Second-order bounds on the local spin of P in phosphonium

Phosphonium, PH₄⁺, is a regular tetrahedron with twofold axes x, y and z. It has P–H = 1.41 Å. Ĥ is the Coulomb Hamiltonian of 8 electrons (10 more are frozen) in 8 orbitals: 3a₁² 2t₂⁶ of Hartree–Fock (RHF) in cc-pVDZ, and the 4 virtual combinations closest to the STO-3G space. Its rounded integrals define a finite-basis problem, not the continuum one. Energies are in Eh, with totals counted from E(RHF) = −342.785 Eh. The Fock levels are 3a₁ −1.173 (63% on P), 2t₂ −0.831 (54% on H), 4a₁ 0.120 (63% on H) and 3t₂ 0.168 (54% on P). Percentages are uncertified weights of orbitals on sets of like atoms and, below, of vectors in excitations i → a of the RHF determinant (only the largest are listed).

ψ is the lowest of 468 ¹A states (in D₂), and A is the local spin of P, S² of the electrons in its valence atomic orbitals. Operators are projected on these states. Atomic orbitals are the valence STO-3G functions, projected on the active orbitals and Löwdin-orthogonalized. Enclose ⟨A⟩ in ψ with a width quadratic in the error of the trial states φ: configuration interaction truncated by excitation rank. A sharp floor under the second level may be used. Bounds are rounded outwards. Widths are taken from the printed bounds; other table entries, intermediate steps and diagnostics use unrounded values.

As exceptions, shares of the width and ratios quoted in the text come from the printed numbers. The bound s on the sine of φ's angle to ψ is rounded up.

On the ¹A states, verified factorizations give A₋ = 0 ≤ A ≤ A₊ = 6. The second ¹A level (89% 2t₂ → 3t₂), rounded down, is β = 0.595. A verified Cholesky factorization of Ĥ − β plus a rank-one term proves that only ψ lies below it (this step needs the whole matrix, and is not timed below). Let E and a be the means in φ, r = (Ĥ − E)φ, σ = ‖r‖ and f = (A − a)φ. By Temple and Eckart, the sine of φ's angle to ψ is at most s = σ/√(σ² + (β − E)²).

For x ⊥ φ, subtracting [Ĥ, |x⟩⟨φ| − |φ⟩⟨x|] from A leaves ⟨A⟩ unchanged since ψ is an eigenstate (the hypervirial theorem). In φ, the mean becomes a′ = a − 2⟨r, x⟩ and the spread ρ = ‖f − Kx‖, where K is Ĥ − E projected off φ. Splitting ψ along and across φ then puts ⟨A⟩ between a′ ∓ 2sρ + s²(A∓ − a′ ∓ 2σ‖x‖), and solving Kx ≈ f removes the term linear in s.

CISDT has E = −0.0586 and σ = 0.06850, so s = 0.06850/√(0.06850² + 0.6536²) ≈ 0.105. It has a = 1.8123, ‖f‖ = 1.453 and ⟨r, f⟩ = −0.0141. On f, K has mean 1.0890 and root mean square 1.1138, so the best multiple is x = (1.0890/1.1138²) f = 0.878 f, with ρ = 1.453×√(1 − (1.0890/1.1138)²) ≈ 0.305. With x minimizing ρ among m vectors f, Kf, …:
m | ms | ρ | ‖x‖ | a′ | 2sρ | lower | upper
0 | – | 1.45 | 0 | 1.8123 | 0.303 | 1.48 | 2.17
1 | 3 | 0.305 | 1.28 | 1.8370 | 0.0635 | 1.75 | 1.95
2 | 9 | 0.138 | 1.37 | 1.8353 | 0.0288 | 1.78 | 1.92
4 | 16 | 0.0347 | 1.40 | 1.8352 | 0.00724 | 1.805 | 1.890
8 | 23 | 0.00143 | 1.41 | 1.8350 | 0.000298 | 1.812 | 1.883
16 | 32 | 4.71×10⁻⁷ | 1.41 | 1.8350 | 9.82×10⁻⁸ | 1.812 | 1.883

At m = 8 the bounds are 1.8350 − 0.000298 − 0.0109×(1.835 + 0.19) and 1.8350 + 0.000298 + 0.0109×(4.165 + 0.19). The two terms in ρ are then 0.84% of the width, against 88% at m = 0. The last x is 58% 2t₂² → 3t₂², 24% 3a₁ 2t₂ → 4a₁ 3t₂ and 4.6% 3a₁² → 4a₁², and its largest contributions to a′ − a are 0.0089 (3a₁ 2t₂³ → 4a₁ 3t₂³), 0.0072 (2t₂⁴ → 3t₂⁴) and 0.0043 (3a₁² 2t₂² → 4a₁² 3t₂²).

Diagonalization gives 1.8354658, from which these errors are counted. Each row uses the first m within 15% of its best width, and the last column divides its width by 0.368, the distance from RHF's 1.467 to the uncertified true 1.835 (A₋ or A₊ marks a bound no better than that):
φ | dimension | σ | s | error of a | of the last a′ | width at m = 0 | m used | lower | upper | relative width
RHF | 1 | 0.289 | 0.438 | −0.37 | 0.011 | 3.5 | 4 | 1.3 | 2.9 | 4.3
CISD | 45 | 0.0730 | 0.112 | −0.025 | −0.00047 | 0.73 | 8 | 1.809 | 1.890 | 0.22
CISDT | 149 | 0.0685 | 0.105 | −0.023 | −0.00045 | 0.69 | 8 | 1.812 | 1.883 | 0.19
CISDTQ | 319 | 0.00998 | 0.0153 | −0.00050 | −1.9×10⁻⁶ | 0.093 | 8 | 1.8350 | 1.8365 | 0.0041
CISDTQ5 | 423 | 0.00855 | 0.0131 | −0.00037 | −1.5×10⁻⁶ | 0.080 | 8 | 1.8351 | 1.8362 | 0.0030
CISDTQ56 | 463 | 0.000655 | 0.000999 | −2.4×10⁻⁶ | <10⁻⁸ | 0.0061 | 16 | 1.8354639 | 1.8354700 | 1.7×10⁻⁵

From CISD to CISDTQ56, s falls 110-fold, the plain width 120-fold and the corrected one 13000-fold. The RHF value, 1.46740319, is first excluded by CISD, and CISDTQ56 proves that correlation in this space raises ⟨A⟩ by 0.3680607 to 0.3680669.

Changing P–H from 1.41 Å, with new orbitals, CISDTQ56 gives:
P–H | RHF | range | s | m | ρ | a′ | lower | upper
1.20 Å | 1.49 | [0, 6] | 0.00036 | 16 | 1.0×10⁻⁷ | 1.7894878 | 1.7894875 | 1.7894883
1.60 Å | 1.43 | [0, 6] | 0.0027 | 16 | 4.1×10⁻⁷ | 1.868582 | 1.868569 | 1.868612
1.90 Å | 1.36 | [0, 6] | 0.011 | 8 | 0.0018 | 1.88807 | 1.88779 | 1.88860
2.30 Å | 1.25 | [0, 6] | 0.054 | 8 | 0.0096 | 1.829 | 1.822 | 1.843

So ⟨A⟩ is higher at 1.90 Å than at any other value shown.